Order of two Bloch levels at Γ in a rectangular lattice with plane group p2mg

A particle in the infinite continuum has H = −∇² + V, with

V = 0.6 C₁ − 0.6 C₂
C₁ = cos y
C₂ = sin x sin y

The coordinates are the phases bᵢ·r of the cell's reciprocal basis, so ∇² = ∂x² + 2∂y², with energies in units of ħ²b₁²/2m. Reciprocal vectors G = (h, j) have integer entries, and |G|² = h² + 2j².

At Bloch vector k = (0, 0), sector A is odd under (x, y) → (−x + π, y) and (x + π, −y). Sector B is even under (−x + π, y), and odd under (−x, −y). Bound their lowest levels, E_A and E_B, and Δ = E_B − E_A.

Bounds are rounded outwards (lower ones down, upper ones up). Percentages, and bounds on Δ for this V, come from the printed numbers.

Term by term V ≥ −(0.6×1 + 0.6×1) = −1.2, and subdividing the cell proves V ≥ v = −0.849.

Sector A has symmetrized waves of kinetic energy 1, 3, 6, …, of which five are needed.

function | kinetic energy t | mean square
f₁ = cos x | 1 | 1/2
f₂ = cos x cos y | 3 | 1/4
f₃ = sin 2x sin y | 6 | 1/4
f₄ = cos x cos 2y | 9 | 1/4
f₅ = sin 2x sin 2y | 12 | 1/4

C₁f₁ = f₂
C₂f₁ = (1/2) f₃
Vf₁ = 0.6 f₂ − 0.3 f₃
C₁f₂ = (1/2) f₁ + (1/2) f₄
C₂f₂ = (1/4) f₅
Vf₂ = 0.3 f₁ + 0.3 f₄ − 0.15 f₅

So f₁ has energy θ = 1, and squared couplings (after normalization) w₂ = 0.6²/2 = 0.18 and w₃ = 0.3²/2 = 0.045. Orthogonal to f₁ and f₂, H ≥ t + v ≥ 6 − 0.849 = 5.151. So E = 0.902 is a lower bound if the Schur complement of H − E on f₁ and f₂ is nonnegative. Each other function lowers that by at most the product of its couplings over t + v − E, which leaves 1/2 × [[a, b], [b, c]], with
a = 0.098 − 0.045/4.249 ≥ 0.0874
c = 1.049 − 0.045/7.249 − 0.01125/10.249 ≥ 1.0416
b = 0.3
As a > 0 and ac ≥ b², E_A ≥ 0.902. From above, f₁ + u f₂ has energy (1 + 0.6 u + 1.5 u²)/(1 + 0.5 u²), and u = −0.29 gives E_A ≤ 0.914.

Sector B starts at t = 1, 2, 3, …, of which six are needed.

function | t | mean square
g₁ = sin x | 1 | 1/2
g₂ = sin y | 2 | 1/2
g₃ = sin x cos y | 3 | 1/4
g₄ = cos 2x sin y | 6 | 1/4
g₅ = sin 2y | 8 | 1/2
g₆ = sin x cos 2y | 9 | 1/4

C₁g₁ = g₃
C₂g₁ = (1/2) g₂ − (1/2) g₄
Vg₁ = −0.3 g₂ + 0.6 g₃ + 0.3 g₄
C₁g₂ = (1/2) g₅
C₂g₂ = (1/2) g₁ − (1/2) g₆
Vg₂ = −0.3 g₁ + 0.3 g₅ + 0.3 g₆

Here θ = 1, and w₂ = 0.3² = 0.09, w₃ = 0.6²/2 = 0.18 and w₄ = 0.3²/2 = 0.045. Keeping g₁ and g₂, with E = 0.782 below 3 − 0.849:
a = 0.218 − 0.18/1.369 − 0.045/4.369 ≥ 0.0762
c = 1.218 − 0.09/6.369 − 0.045/7.369 ≥ 1.1977
b = −0.3
As a > 0 and ac ≥ b², E_B ≥ 0.782. From above, g₁ + u g₂ has energy (1 − 0.6 u + 2 u²)/(1 + u²), and u = 0.28 gives E_B ≤ 0.917.

So far −0.132 ≤ Δ ≤ 0.015, which leaves the order open. Now let P project on a sector's n functions of least kinetic energy, listed above or not. Ritz's upper bound ignores the rest. Schur's lower bound keeps the couplings to them, but lowers V to −0.849 among them. Aronszajn's lowers W = V + 0.849 ≥ 0 to WP(PWP)⁻¹PW, and also bounds the second level, which Temple's inequality needs.

sector | n | Ritz (upper) | Schur | Aronszajn | Temple | (upper − best lower)/splitting | time
A | 1 | 1.00 | 0.85 | 0.87 | 0.84 | 172% | 4 ms
A | 3 | 0.90524 | 0.90465 | 0.90467 | 0.90305 | 0.76% | 2 ms
A | 7 | 0.9047156 | 0.9047127 | 0.9047128 | 0.9046952 | 0.0037% | 2 ms
A | 17 | 0.90471295 | 0.90471294 | 0.90471294 | 0.90471294 | 1.3×10⁻⁵% | 3 ms
B | 1 | 1.00 | 0.67 | 0.74 | 0.07 | 345% | 4 ms
B | 3 | 0.840 | 0.827 | 0.828 | 0.794 | 16% | 3 ms
B | 7 | 0.82949 | 0.82932 | 0.82933 | 0.82813 | 0.21% | 3 ms
B | 16 | 0.82934088 | 0.82934085 | 0.82934085 | 0.82934051 | 4.0×10⁻⁵% | 4 ms

Hence −0.07537210 ≤ Δ ≤ −0.07537206, and B is lower. Among all the levels at this k (uncertified), E_A is band 3 and E_B is band 2.

First-order perturbation theory gives Δ = 0, missing the splitting. Second order gives 1 − 0.18/2 − 0.045/5 ≈ 0.9010 for A, which is provably too low, by about 4.9% of |Δ|. For B it gives 1 − 0.09/1 − 0.18/2 − 0.045/5 ≈ 0.8110, which is provably too low, by about 24% of |Δ|.

With λV in place of V, the two unrounded second-order sums predict Δ ≈ −0.09 λ².

λ | predicted | certified Δ
−1 | −0.0900 | [−0.0754, −0.0753]
0.25 | −0.00563 | [−0.00556, −0.00555]
0.5 | −0.0225 | [−0.0214, −0.0213]
1 | −0.0900 | [−0.0754, −0.0753]
2 | −0.360 | [−0.217, −0.216]
4 | −1.44 | [−0.494, −0.493]